A strict-correlation bound on the ground state of three electrons hopping on 9 sites of a triangular lattice

A finite lattice model has three spin-polarized electrons, at most one per site. Along two unit vectors at 60°, the sites are A (3,0), B (4,0), C (2,1), D (3,1), E (1,2), F (2,2), G (3,2), H (0,3), J (1,3):

     A B
    C D
   E F G
  H J

The Coulomb pair energy 60/r is rounded to w = 60, 35, 30, 23, 20, 17 at squared distances r² = 1, 3, 4, 7, 9, 13. A uniform field, adding 6 per unit of the first coordinate, gives the rounded site energies v = A 18, B 24, C 12, D 18, E 6, F 12, G 18, H 0, J 6. With n_i counting the particles on site i, the Hamiltonian is Ĥ = T + Σ v_i n_i + W, where W is the total repulsion and T hops with amplitude −t = −5 along the bonds AB, AC, AD, BD, CD, CE, CF, DF, DG, EF, EH, EJ, FG, FJ, HJ. E₀ is its lowest eigenvalue.

Bounds are rounded outwards (lower ones down, upper ones up). Gaps come from the printed numbers.

The pair energies are
   B  C  D  E  F  G  H  J
A 60 60 60 30 35 30 20 23
B    35 60 23 30 35 17 20
C       60 60 60 35 30 35
D          35 60 60 23 30
E             60 30 60 60
F                60 35 60
G                   23 35
H                      60

Upper bounds. Without hopping, the best configuration (list of occupied sites) is AGH, with repulsion 30 + 20 + 23 = 73 and site energy 36, so E₀ ≤ 109. A trial vector from diagonalizing 84 states gives E₀ ≤ 96.60, with ⟨n⟩ = A 0.60, B 0.30, C 0.10, D 0.07, E 0.06, F 0.25, G 0.64, H 0.91, J 0.07. Gaps are relative to the 12.40 that hopping gains.

Lower bounds. For any potential u, Ĥ = (T + Σ (v_i + u_i) n_i) + (W − Σ u_i n_i). The first part describes free fermions, and is at least the sum of its lowest filled levels, which are rounded down here. The second is classical, and is at least its minimum over the 84 configurations.
1. Take u = 0. The filled levels sum to −9.27 − 0.51 + 7.19 = −2.59. The classical minimum is 73, at AGH. So E₀ ≥ 70.41 (gap 211%).
2. Take u = −v, which leaves bare hopping. The filled levels sum to −18.48 − 10.72 − 4.24 = −33.44. The classical minimum is 73 + 36 = 109, at AGH. So E₀ ≥ 75.56 (gap 170%).
3. Take the mean field of the trial occupations, Σ_{j≠i} w_ij ⟨n_j⟩, rounded and shifted: u = (25, 39, 68, 86, 73, 65, 23, 0, 68). The filled levels sum to −0.71 + 39.31 + 40.90 = 79.50. The classical minimum is 125 − 227 = −102, at DEJ. So E₀ ≥ −22.50 (gap 960%).
4. Maximize over u, which is Kohn–Sham theory with the strictly correlated functional, and round: u = (6, 0, 21, 26, 30, 21, 6, 14, 22). The filled levels sum to 9.86 + 14.32 + 20.14 = 44.32. The classical minimum is 73 − 26 = 47, at AGH (tied with BCH, BCJ, BFH, CGH and DEJ). So E₀ ≥ 91.32 (gap 43%).

Before u is rounded, mixtures of the free ground states and of the classical minima share one density, A 0.48, B 0.41, C 0.13, D 0.11, E 0.11, F 0.28, G 0.48, H 0.84, J 0.16 (uncertified). The determinant of the filled levels is itself a trial state, with energy at most 99.1. The gap of 5.28 has two sources: the trial vector lies 1.70 above step 4's sum of levels and 3.58 above its classical minimum. Eight of the vector's likeliest configurations are
configuration | repulsion W | Σu | W − Σu above its minimum | probability
AGH | 30 + 20 + 23 = 73 | 26 | 0 | 0.375
AFH | 35 + 20 + 35 = 90 | 41 | 2 | 0.121
BGH | 35 + 17 + 23 = 75 | 20 | 8 | 0.112
BFH | 30 + 17 + 35 = 82 | 35 | 0 | 0.099
CGH | 35 + 30 + 23 = 88 | 41 | 0 | 0.055
BCH | 35 + 17 + 30 = 82 | 35 | 0 | 0.026
AGJ | 30 + 23 + 35 = 88 | 34 | 7 | 0.025
DGH | 60 + 23 + 23 = 106 | 46 | 13 | 0.023

Changing the hopping, with u optimized anew and each gap relative to that hopping's gain:
t | E₀ ≥, with u = 0 | E₀ ≥, best u | E₀ ≤ | gap
1 | 84.4 | 108.158 | 108.498 | 68%
3 | 79.7 | 101.48 | 104.35 | 62%
5 | 70.4 | 91.32 | 96.60 | 43%
10 | 41.7 | 62.11 | 70.18 | 21%
30 | −89.2 | −66.10 | −55.30 | 6.6%
100 | −556.3 | −530.65 | −518.66 | 1.9%